Anticommutation bounds for Ising bonds with mixed axes in a field on a 14-site fragment of the honeycomb lattice

With Pauli matrices X, Y, Z on 14 sites, H is the sum of
−3XᵢXⱼ on i–j = 1–4, 7–8, 11–14
−3ZᵢZⱼ on i–j = 1–2, 2–5, 3–4, 10–13, 11–12, 13–14
−YᵢYⱼ on i–j = 4–6, 5–7, 6–7, 8–9, 8–10, 9–11
−2Zᵢ on every site
Bound its lowest eigenvalue E₀.

Bounds, including those on the stars' eigenvalues, are rounded outwards (lower ones down, upper ones up). Percentages come from the printed bounds.

The 29 terms alone give E₀ ≥ −9×3 − 6×1 − 14×2 = −61. If strings P anticommute in pairs, (Σ cP)² = Σ c². Split H into such groups, and add up their minima:
  −3X₁X₄ − 3Z₃Z₄ − Y₄Y₆ ≥ −√19
  −3X₇X₈ − Y₈Y₉ − 2Z₈ ≥ −√14
  −3X₁₁X₁₄ − 3Z₁₁Z₁₂ − Y₉Y₁₁ ≥ −√19
  −3Z₂Z₅ − Y₅Y₇ ≥ −√10
  −3Z₁₀Z₁₃ − Y₈Y₁₀ ≥ −√10
  −Y₆Y₇ − 2Z₆ ≥ −√5
  the 14 terms left, one by one, ≥ −30
So E₀ ≥ −2×√19 − √14 − 2×3 − 2×√10 − √5 − 12×2 ≥ −51.021.

Halving some terms between two groups does better:
  −1.5X₁X₄ − 3Z₁Z₂ ≥ −√11.25
  −1.5X₁X₄ − 3Z₃Z₄ − 0.5Y₄Y₆ ≥ −√11.5
  −1.5X₇X₈ − 0.5Y₆Y₇ − 2Z₇ ≥ −√6.5
  −1.5X₇X₈ − 0.5Y₈Y₉ − 2Z₈ ≥ −√6.5
  −1.5X₁₁X₁₄ − 3Z₁₁Z₁₂ − 0.5Y₉Y₁₁ ≥ −√11.5
  −1.5X₁₁X₁₄ − 3Z₁₃Z₁₄ ≥ −√11.25
  −3Z₂Z₅ − 0.5Y₅Y₇ ≥ −√9.25
  −3Z₁₀Z₁₃ − 0.5Y₈Y₁₀ ≥ −√9.25
  −0.5Y₄Y₆ − 2Z₄ ≥ −√4.25
  −0.5Y₅Y₇ − 2Z₅ ≥ −√4.25
  −0.5Y₆Y₇ − 2Z₆ ≥ −√4.25
  −0.5Y₈Y₉ − 2Z₉ ≥ −√4.25
  −0.5Y₈Y₁₀ − 2Z₁₀ ≥ −√4.25
  −0.5Y₉Y₁₁ − 2Z₁₁ ≥ −√4.25
  the 6 terms left, one by one, ≥ −12
So E₀ ≥ −2×√11.25 − 2×√11.5 − 2×√6.5 − 2×√9.25 − 6×√4.25 − 6×2 ≥ −49.042.

Or split H into stars, each with the field on a site and half of each of its bonds. Their lowest eigenvalues are at least −3.808 for {1,14}, −5 for {2,13}, −3.5 for {3,12}, −3.841 for {4,11}, −3.536 for {5,10}, −2.237 for {6,9} and −2.693 for {7,8}, so E₀ ≥ −49.23.

From above, take a stabilizer state with Z₁ = Z₂ = Z₃ = Z₄ = Z₅ = Z₆ = Z₇ = Z₈ = Z₉ = Z₁₀ = Z₁₁ = Z₁₂ = Z₁₃ = Z₁₄ = +1. Then Z₁Z₂ = Z₁·Z₂ = +1, Z₂Z₅ = Z₂·Z₅ = +1, Z₃Z₄ = Z₃·Z₄ = +1, Z₁₀Z₁₃ = Z₁₀·Z₁₃ = +1, Z₁₁Z₁₂ = Z₁₁·Z₁₂ = +1 and Z₁₃Z₁₄ = Z₁₃·Z₁₄ = +1. The other 9 terms average 0, as each anticommutes with one of these (X₁X₄ with Z₁, X₇X₈ with Z₇, X₁₁X₁₄ with Z₁₁, Y₄Y₆ with Z₄, Y₅Y₇ with Z₅, Y₆Y₇ with Z₆, Y₈Y₉ with Z₈, Y₈Y₁₀ with Z₈, …). So E₀ ≤ −6×3 − 14×2 = −46.

A Lanczos vector on 16,384 states certifies E₀ ≤ −48.34046. Relative to that upper bound, the groups are 1.5% off, the stars 1.8% and the stabilizer state 4.8%. A moment bound minimizes ⟨H⟩ requiring only ⟨O†O⟩ ≥ 0, for O in the span of 1 and:
  the 42 single Paulis (106 moments after symmetry): E₀ ≥ −49.047, 1.5% off
  the 29 terms, knowing only which anticommute (Lovász): E₀ ≥ −48.488, 0.31% off
  the terms, with their true products (198 moments): E₀ ≥ −48.488, 0.31% off
  + all strings on a site or bond (928 moments, 0.9 s): E₀ ≥ −48.3407, <0.001% off
  + products of touching terms (1149 moments, 1 s): E₀ ≥ −48.3406, <0.001% off

Uncertified means of each type of term:
term | Lovász | last relaxation | a ground state
XX | 0.385 | 0.379 | 0.379
ZZ | 0.960 | 0.966 | 0.966
YY | 0.200 | 0.154 | 0.154
Z | 0.948 | 0.950 | 0.950